Replacing the long-range repulsion in a C₁₂H₁₂ hydrocarbon with one hexagon by a short-range lower bound

The molecule is C₁₂H₁₂, with the SMILES C=CC1=CC(=C)C(=C)C=C1C=C. Its 12 carbons, numbered in that order, have one π orbital each, and the 12 bonds are 1–2–3–4–5–6, 7–8, 9–10–11–12, 3–10, 5–7 and 7–9. The Hamiltonian is H = −Σ tᵢⱼhᵢⱼ + U Σ nᵢ↑nᵢ↓ + Σ Vᵢⱼ(nᵢ − 1)(nⱼ − 1), where hᵢⱼ = Σσ (c†ᵢσ cⱼσ + h.c.) hops along a bond. The hopping tᵢⱼ is 2.2 eV on 2–3, 3–10, 4–5, 5–7, 7–9 and 10–11, and 2.6 eV on the other bonds, with U = 11.26 eV. The geometry is idealized as flat, with bonds of 1.4 Å, regular rings, radial bonds from the rings and 120° angles in the chains; 1–2–3–10 and 3–10–11–12 are trans. The last sum has each pair of atoms once. At r Å apart, Vᵢⱼ is Ohno's form U/√(1 + (Ur/14.4)²) rounded to 0.01 eV, which at the shortest distances gives 7.59 eV at 1.40 Å, 5.25 eV at 2.425 Å and 4.68 eV at 2.80 Å.

E₀ is the lowest energy of this finite Pariser–Parr–Pople model with 12 π electrons. How much of the repulsion can a short-range model keep, while staying below it as an operator?

Bounds are rounded outwards (lower ones down, upper ones up), and the uniform repulsion W is rounded down. Errors come from the printed numbers.

Up to one-body terms the repulsion is ½Σᵢⱼ Vᵢⱼnᵢnⱼ, with Vᵢᵢ = U. Its rows for inequivalent atoms are:
atom 1: 11.26, 7.59, 5.25, 4.68, 3.28, 2.77, 2.77, 2.20, 2.87, 3.67, 3.28, 2.51
atom 2: 7.59, 11.26, 7.59, 5.25, 3.67, 2.87, 3.28, 2.51, 3.67, 5.25, 4.68, 3.28
atom 3: 5.25, 7.59, 11.26, 7.59, 5.25, 3.67, 4.68, 3.28, 5.25, 7.59, 5.25, 3.67
atom 4: 4.68, 5.25, 7.59, 11.26, 7.59, 5.25, 5.25, 3.67, 4.68, 5.25, 3.67, 2.87
atom 5: 3.28, 3.67, 5.25, 7.59, 11.26, 7.59, 7.59, 5.25, 5.25, 4.68, 3.28, 2.77
atom 6: 2.77, 2.87, 3.67, 5.25, 7.59, 11.26, 5.25, 4.68, 3.67, 3.28, 2.51, 2.20

Put xᵢ = nᵢ − 1, so that Σxᵢ = 0; all eigenvalues below are on such neutral vectors. If V − W is positive semidefinite on them, dropping ½x·(V − W)x can only lower the energy. This is Onsager's argument, and it leaves the repulsion W and a one-body potential. The simpler model's ground state, tried in the full H, also gives an upper bound. A uniform on-site W can be as large as V's least eigenvalue, 1.607 eV, whose charge pattern is (0.09, −0.21, 0.44, −0.32, 0.38, −0.11, −0.38, 0.11, 0.32, −0.44, 0.21, −0.09). With W = 1.6 eV, the dropped term's mean in H's numerical ground state is spread over V's eigenvectors as follows.

eigenvalue v | ⟨x²⟩ along it | ½(v − 1.6)⟨x²⟩
1.607 | 0.7494 | 0.003
2.098 | 0.5931 | 0.148
2.467 | 0.6779 | 0.294
3.414 | 0.5043 | 0.457
3.523 | 0.6170 | 0.593
4.885 | 0.4914 | 0.807
5.214 | 0.2787 | 0.504
8.654 | 0.1363 | 0.481
8.800 | 0.1830 | 0.659
14.734 | 0.0464 | 0.305
17.585 | 0.0721 | 0.576

A small semidefinite program then chooses, for each of three ranges, a W that is positive semidefinite on neutral vectors and makes that mean nearly least, and V − W ⪰ 0 is checked exactly after rounding. The table has one entry of each symmetry class where some W isn't 0.

atom or pair | V | W on-site | W up to one bond | W up to two bonds
1 | 11.26 | 4.09 | 6.56 | 5.96
2 | 11.26 | 1.52 | 4.49 | 4.50
3 | 11.26 | 0.86 | 3.25 | 4.91
4 | 11.26 | 2.93 | 4.05 | 5.36
5 | 11.26 | 0.15 | 4.57 | 5.12
6 | 11.26 | 4.91 | 5.20 | 6.18
1–2 | 7.59 | 0 | 2.20 | 1.95
2–3 | 7.59 | 0 | 0.84 | 1.95
3–4 | 7.59 | 0 | 1.01 | 1.66
3–10 | 7.59 | 0 | 0.97 | 1.82
4–5 | 7.59 | 0 | 1.43 | 2.33
5–6 | 7.59 | 0 | 1.71 | 2.28
5–7 | 7.59 | 0 | 1.42 | 1.59
1–3 | 5.25 | 0 | 0 | 0.43
2–4 | 5.25 | 0 | 0 | 0.08
2–10 | 5.25 | 0 | 0 | 0.52
3–5 | 5.25 | 0 | 0 | 0.30
3–9 | 5.25 | 0 | 0 | 0.12
4–6 | 5.25 | 0 | 0 | 1.11
4–7 | 5.25 | 0 | 0 | 0.36
5–8 | 5.25 | 0 | 0 | 0.15

Each interacting model's energy is certified by Barta's inequality in Lieb's cone of spin-reflection-positive states, in about 6.7 s. The best determinant found, which breaks spin symmetry with |n↑ − n↓| up to 0.40, gives −24.506 eV, which is 1.890 eV above the last row's upper bound. Errors are measured from that bound, as shares of this correlation energy.

W | largest eigenvalue of V − W | dropped term's mean in H's state | Σ⟨nᵢ↑nᵢ↓⟩ in the simpler model | E₀ ≥ | E₀ ≤ | lower bound's error
none (Hartree) | 17.59 | 8.306 | 3.00 | −36.593 | −24.243 | 540%
uniform on-site | 15.99 | 4.827 | 2.65 | −32.070 | −25.337 | 300%
on-site | 15.45 | 3.355 | 2.43 | −30.297 | −25.708 | 206%
up to one bond | 10.34 | 1.537 | 2.32 | −28.076 | −26.227 | 89%
up to two bonds | 8.79 | 0.909 | 2.25 | −27.374 | −26.315 | 52%
all of V | 0.00 | 0.000 | 2.17 | −26.397 | −26.396 | –

Cutting V off in the fluctuations x, while keeping the one-body potential, isn't safe. Taking U alone or U and the bonds' Vᵢⱼ as W leaves least eigenvalues of −9.65 and −10.82 eV in V − W, and gives energies of about −15.270 and −35.029 eV, the first of which is above E₀.